Casimir bounds for Mn₄ as a butterfly

All 4 sites are Mn³⁺ (s = 2). H = Σ J Sᵢ·Sⱼ over 5 bonds (model values, cm⁻¹):
J = 6 on 1–3, 1–4, 2–3, 2–4
J = 4 on 1–2
Bound E₀, the lowest of its 625 energies, by splitting H into solvable pieces.

Bounds are rounded outwards (lower ones down, upper ones up). Gaps come from the printed bounds.

If H is a sum of pieces, E₀ is at least the sum of their lowest eigenvalues. S(A) sums the spins on the sites A, so S(A)² = Σ s(s+1) + 2Σ Sᵢ·Sⱼ. Two such spins of sizes a and b, coupled to c (written a ⊗ b → c), have S(A)·S(B) = [c(c+1) − a(a+1) − b(b+1)]/2. Images are under the 4 symmetries generated by (3 4) and (1 2).

Minimizing each bond, E₀ ≥ −4×2×(2 + 1) − 4×6×2×(2 + 1) = −168. That would need S₁·S(2,3,4) = −3×6 = −18, below its minimum −14.

A star is a site with some of its neighbours. A linear program shares the couplings among stars:
  2 S₁·S(2,3,4) ≥ −2×2×(6 + 1) = −28; likewise S₂·S(1,3,4)
  4 S₁·S(3,4) ≥ −4×2×(4 + 1) = −40; likewise S₂·S(3,4)
Pairs in several pieces get their full J: 2×2 = 4 on 1–2; 4 + 2 = 6 on 1–3 (and pairs equivalent by symmetry). So E₀ ≥ −2×28 − 2×40 = −136. No weights do better: ⟨Sᵢ·Sⱼ⟩ = −4 on 1–2; −5 on 1–3, 1–4, 2–3, 2–4 obeys all such inequalities at this energy. But it makes S(1,2,3)² = 18 + 2×(−4 − 2×5) = −10, below its minimum 0.

Adding triangles:
  S(1,2,3)² ≥ 0; likewise S(1,2,4)²
  4 S₃·S(1,2) ≥ −4×2×(4 + 1) = −40; likewise S₄·S(1,2)
Pairs in several pieces get their full J: 2×2 = 4 on 1–2; 4 + 2 = 6 on 1–3 (and pairs equivalent by symmetry). Subtract the squares' s(s+1) terms, 6×6 = 36. So E₀ ≥ −2×40 − 36 = −116. Bicliques such as S(1,2)·S(3,4) gain nothing.

S(A)², S(B)² and S(A)·S(B) commute, so mixed pieces are solvable too, bonded or not:
  6 S₃·S(1,2) + S(1,2)² is least at 2 ⊗ 4 → 2: 6×(−10) + 20 = −40 [2 images]
Pairs in several pieces get their full J: 2×2 = 4 on 1–2 (and pairs equivalent by symmetry). Subtract the squares' s(s+1) terms, 4×6 = 24. So E₀ ≥ −2×40 − 24 = −104.

Any state's mean energy bounds E₀ from above. A collinear state with 3, 4 down frustrates 1–2 and gives −4×24 + 16 = −80. In a coupled state Sᵢ acts as gᵢS(A) (projection theorem), with g = 1 at first. Joining A to B adds the energy K times the product S(A)·S(B), where K = Σ J gᵢgⱼ over the bonds between them:
  Align S(1,2) to 4: g = 1/2, inner bonds 4×4 = 16.
  Align S(3,4) to 4: g = 1/2.
  S(1,2) with S(3,4), 4 ⊗ 4 → 0: product (0 − 20 − 20)/2 = −20, K = 4×6×(1/2)×(1/2) = 6, energy −120.
So E₀ ≤ 16 − 120 = −104, with S = 0.

method | certified E₀ | relative gap to −104.00
5 bonds | ≥ −168.00 | 62%
+ 10 stars | ≥ −136.00 | 31%
+ 2 triangles | ≥ −116.00 | 12%
+ 1 biclique | ≥ −116.00 | 12%
2 pieces as above | ≥ −104.00 | 0
SDP, ⟨O†O⟩ ≥ 0 for O linear in the spins (3 moments, <0.1 s) | ≥ −120.01 | 15%
SDP, O quadratic (12 moments, <0.1 s) | ≥ −104.0001 | <0.001%
collinear | ≤ −80.00 | 23%
coupled | ≤ −104.00 | 0

The bounds meet: E₀ = −104 cm⁻¹ exactly, and the coupled state minimizes every piece of the last split at once.